The 3sσ level of FH⁹⁺ at R = 1.5 bohr

An electron in ℝ³ has H = −½Δ − 9/r_A − 1/r_B in atomic units, with A and B fixed 1.5 apart. In ξ = (r_A+r_B)/1.5 and η = (r_B−r_A)/1.5, 3sσ has axial angular momentum m = 0, 2 nodes in ξ and no node in η. We enclose the 3sσ eigenvalue E.

Bounds are rounded outwards (lower ones down, upper ones up). Gaps and percentages come from the printed numbers, unless stated otherwise.

At R = 0 the level is the 3s state of charge 10, at −50/9. At large R, 3sσ becomes A's n = 3 parabolic state with n₁ = 2, n₂ = 0, at −9/2.

With E = −(8/9)p², 2r_Ar_B(H−E) splits into
X = −∂(ξ²−1)∂ + p²(ξ²−1) − 15ξ on ξ > 1 and Y = −∂(1−η²)∂ + p²(1−η²) − 12η on |η| < 1.
Let α be X's third eigenvalue, and β Y's lowest. Both grow with p, and they cancel at the p of 3sσ. So any p and λ with α ≥ λ ≥ −β prove E ≥ −(8/9)p², and the reverse inequalities prove the reverse.

For a lower bound take p = 2.35 and λ = 6, and put ν = 15/2p = 150/47 and x = 4.7(ξ−1). Expand in Laguerre functions, f = e^(−x/2) Σ cₖLₖ(x). X is the diagonal 9.4(k+1/2) − ν(ν−1) − 15, plus D†D with D = x d/dx + x/2 − 103/47. D†D is a sum of squares that link neighbouring k. Dropping the squares that reach k ≥ 4 can only lower X − 6. It leaves a diagonal tail ≥ 14.3 and this form, exact in the proof and rounded here:
−23.29c₀² − 13.89c₁² − 4.494c₂² + 4.906c₃² + (2.191c₀ + c₁)² + (1.191c₁ + 2c₂)² + (0.1915c₂ + 3c₃)².
Gaussian elimination, here and below on the exact form, gives the pivots −18.5 (c₀), −11.2 (c₁), 0.0489 (c₂), 7.16 (c₃). Each negative one counts an eigenvalue under λ, and with 2 negative pivots, α ≥ 6.

On series Σ (2l+1)uₗPₗ(η) of Legendre polynomials, Y + 6 has the form Σ [(2l+1)(l²+l−6)uₗ² + 12(l+1)(uₗ−uₗ₊₁)² + 5.5225(l+1)(l+2)(uₗ−uₗ₊₂)²/(2l+3)]. Dropping the squares that reach l ≥ 6 leaves a tail ≥ 36 and this symmetric 6×6 band matrix:
l | diagonal | to l+1 | to l+2 | pivot
0 | 9.682 | −12 | −3.682 | 9.68
1 | 30.63 | −24 | −6.627 | 15.8
2 | 73.15 | −36 | −9.467 | 20.0
3 | 144.9 | −48 | −12.27 | 26.6
4 | 243.5 | −60 | – | 50.7
5 | 336.3 | – | – | 161
With no negative pivot, β ≥ −6 and E ≥ −(8/9)(2.35)² ≥ −4.909.

For an upper bound keep every square, but set the coefficients with k ≥ 4 or l ≥ 6 to zero, which can only raise α and β. At p = 2.34, λ = 5.9 and ν = 125/39, X − 5.9 gives
−23.29c₀² − 13.93c₁² − 4.568c₂² + 4.792c₃² + (2.205c₀ + c₁)² + (1.205c₁ + 2c₂)² + (0.2051c₂ + 3c₃)² + (−0.7949c₃)²,
with pivots −18.4 (c₀), −11.2 (c₁), −0.00748 (c₂), 65.0 (c₃), so α < 5.9. Y + 5.9 gives Σ [(2l+1)(l²+l−6.1)uₗ² + 12(l+1)(uₗ−uₗ₊₁)² + 5.4756(l+1)(l+2)(uₗ−uₗ₊₂)²/(2l+3)], which is about −17 at (u₀, u₁, u₂, u₃, u₄, u₅) = (17, 12, 6, 2, 1, 0). So β < −5.9 and E < −4.867.

Keeping N Laguerre and L Legendre terms, and tuning p, gives these bounds on E. The spreads are the distances between the two bounds on α, and on β, at the true p.
N | L | α spread | β spread | lower | upper | gap/(−E) | time
0 | 0 | – | – | −8.31 | none | – | 5 ms
4 | 2 | 0.001 | 8 | −6.25 | −4.24 | 41% | 8 ms
4 | 4 | 0.001 | 0.9 | −5.10 | −4.86 | 4.9% | 6 ms
4 | 6 | 0.001 | 0.01 | −4.8990 | −4.8959 | 0.063% | 6 ms
4 | 8 | 0.001 | 3×10⁻⁵ | −4.89638 | −4.89610 | 0.0057% | 7 ms
5 | 8 | 5×10⁻⁵ | 3×10⁻⁵ | −4.896248 | −4.896226 | 0.00045% | 6 ms
6 | 10 | 4×10⁻⁶ | 3×10⁻⁸ | −4.89623306 | −4.89623209 | 2.0×10⁻⁵% | 7 ms
8 | 10 | 4×10⁻⁸ | 3×10⁻⁸ | −4.896232521 | −4.896232504 | 3.5×10⁻⁷% | 7 ms
The first row, with no squares, solves 10p + 7.5/p − 56.25/p² = 27. With long cuts but one whole group of squares omitted, the bound is −6.04 without D†D (23% too low), −5.60 without 12(1−η) (14% too low) and −5.35 without p²(1−η²) (9.3% too low).

Uncertified, the eigenfunctions of X and Y for 3sσ have ⟨ξ⟩ = 1.922, ⟨ξ²⟩ = 4.349, ⟨η⟩ = 0.840 and ⟨η²⟩ = 0.730. So ⟨1/r_A⟩ = (4/3)(1.922 + 0.840)/(4.349 − 0.730) = 1.02, ⟨1/r_B⟩ = (4/3)(1.922 − 0.840)/(4.349 − 0.730) = 0.399. Their unrounded values give ⟨−½Δ⟩ = 4.66 and, by the virial theorem, dE/dR = 0.16.

Going through the united atom's n = 3 shell, cuts that reach a gap of 0.01% before rounding give:
level | ξ, η nodes | p | N | L | E
3sσ | 2, 0 | 2.3 | 4 | 7 | [−4.8966, −4.8960]
3pσ | 1, 1 | 2.4 | 3 | 9 | [−5.0792, −5.0789]
3pπ | 1, 0 | 2.4 | 4 | 7 | [−4.9664, −4.9662]
3dσ | 0, 2 | 2.6 | 3 | 9 | [−5.8840, −5.8838]
3dπ | 0, 1 | 2.4 | 3 | 8 | [−5.2571, −5.2570]
3dδ | 0, 0 | 2.4 | 2 | 7 | [−5.0665, −5.0661]
This proves 3dσ < 3dπ < 3pσ < 3dδ < 3pπ < 3sσ.